The fourth gap of the optical superlattice −4 cos 6x − 4 cos 8x

An atom on the infinite line has H = −d²/dx² + V with V = −4 cos 6x − 4 cos 8x, of period π, in recoil units. Bound the gap between bands 4 and 5.

Bounds are rounded outwards (lower ones down, upper ones up). Percentages, and bounds on the gap for this V, come from the printed numbers.

V is even, so by Floquet theory gap n lies between the levels aₙ and bₙ that grow out of cos nx and sin nx. Here they are a₄ and b₄, of period π. Adding the amplitudes gives V ≥ v = −8.

a₄ is the third level among 1, cos 2x, cos 4x, …, where
V × 1 = −4 cos 6x − 4 cos 8x
V cos 2x = −2 cos 4x − 2 cos 6x − 2 cos 8x − 2 cos 10x
V cos 4x = −2 cos 2x − 2 cos 4x − 2 cos 10x − 2 cos 12x
Twice the mean of f(H − E)g, for f and g up to cos 4x, is the matrix

  [−2E, 0, 0]
  [0, 4 − E, −2]
  [0, −2, 14 − E]

At E = 14.39 its pivots in Gaussian elimination (exact in sign) are −28.8, −10.4 and −0.00501. As three are negative, min–max gives a₄ < 14.39. On the omitted waves H − E ≥ q² + v − E, where q ≥ 6 is the wave number. So the Schur complement is at least the matrix minus Σ uuᵀ/(q² + v − E), with u each wave's column of couplings. For the lower bound take E = 14.3:

omitted | u | denominator
cos 6x | (−4, −2, 0) | 36 − 8 − 14.3 = 13.7
cos 8x | (−4, −2, 0) | 64 − 8 − 14.3 = 41.7
cos 10x | (0, −2, −2) | 100 − 8 − 14.3 = 77.7
cos 12x | (0, 0, −2) | 144 − 8 − 14.3 = 121.7

The entries that change are
(1, 1): −28.6 − 16/13.7 − 16/41.7 ≈ −30.15158
(1, 2): 0 − 8/13.7 − 8/41.7 ≈ −0.77579
(2, 2): −10.3 − 4/13.7 − 4/41.7 − 4/77.7 ≈ −10.73937
(2, 3): −2 − 4/77.7 ≈ −2.05148
(3, 3): −0.3 − 4/77.7 − 4/121.7 ≈ −0.38435

The pivots become −30.2, −10.7 and 0.00826. As only two are negative, a₄ ≥ 14.3.

b₄ is the second level among sin 2x, sin 4x, sin 6x, …, where
V sin 2x = 2 sin 4x + 2 sin 6x − 2 sin 8x − 2 sin 10x
V sin 4x = 2 sin 2x + 2 sin 4x − 2 sin 10x − 2 sin 12x
V sin 6x = 2 sin 2x − 2 sin 12x − 2 sin 14x
Up to sin 6x the matrix is

  [4 − E, 2, 2]
  [2, 18 − E, 0]
  [2, 0, 36 − E]

At E = 18.28 its pivots are −14.3, 0.000112 and −682. As two are negative, b₄ < 18.28. For the lower bound take E = 18.17:

omitted | u | denominator
sin 8x | (−2, 0, 0) | 64 − 8 − 18.17 = 37.83
sin 10x | (−2, −2, 0) | 100 − 8 − 18.17 = 73.83
sin 12x | (0, −2, −2) | 144 − 8 − 18.17 = 117.83
sin 14x | (0, 0, −2) | 196 − 8 − 18.17 = 169.83

The entries that change are
(1, 1): −14.17 − 4/37.83 − 4/73.83 ≈ −14.32991
(1, 2): 2 − 4/73.83 ≈ 1.94582
(2, 2): −0.17 − 4/73.83 − 4/117.83 ≈ −0.25813
(2, 3): 0 − 4/117.83 ≈ −0.03395
(3, 3): 17.83 − 4/117.83 − 4/169.83 ≈ 17.77250

The pivots become −14.3, 0.00609 and 8.78. As only one is negative, b₄ ≥ 18.17.

So 3.78 ≤ b₄ − a₄ ≤ 3.98. With other numbers of waves in each sector:

waves | a₄ | b₄ | uncertainty/gap | time
3 | [14.307, 14.386] | [18.17, 18.28] | 4.9% | 3 ms
4 | [14.312, 14.379] | [18.17, 18.28] | 4.6% | 2 ms
5 | [14.312, 14.377] | [18.179, 18.213] | 2.6% | 2 ms
6 | [14.315, 14.347] | [18.181937, 18.181986] | 0.83% | 2 ms
7 | [14.317879, 14.317911] | [18.181937, 18.181984] | 0.0020% | 2 ms
8 | [14.317879, 14.317899] | [18.181937, 18.181966] | 0.0013% | 2 ms
9 | [14.317879, 14.317897] | [18.1819384, 18.1819411] | 0.00054% | 3 ms

The gap therefore lies in [3.8640414, 3.8640621]. Against b₄ ≈ 18.18194, the upper bound from three waves, 18.27584, is 0.09390 too high and the lower one, 18.17290, is 0.00904 too low. Using the smallest denominator throughout would leave it 0.14223 too low. Aronszajn's projection of V − v on the same waves leaves it 0.00772 too low.

Perturbatively, a₄ − b₄ is about twice the amplitude for scattering from wave number −4 to 4. Keeping only forward steps:
−4 → 4: −2
Twice that is about −4.00, which is 1.04 times the true value.

Changing one amplitude:

amplitude of cos 8x | a₄ − b₄
4 | [3.86, 3.87]
0 | 0, as the period shortens
−2 | [−1.94, −1.93]
−4 | [−3.87, −3.86]
−8 | [−7.73, −7.72]
−12 | [−11.6, −11.5]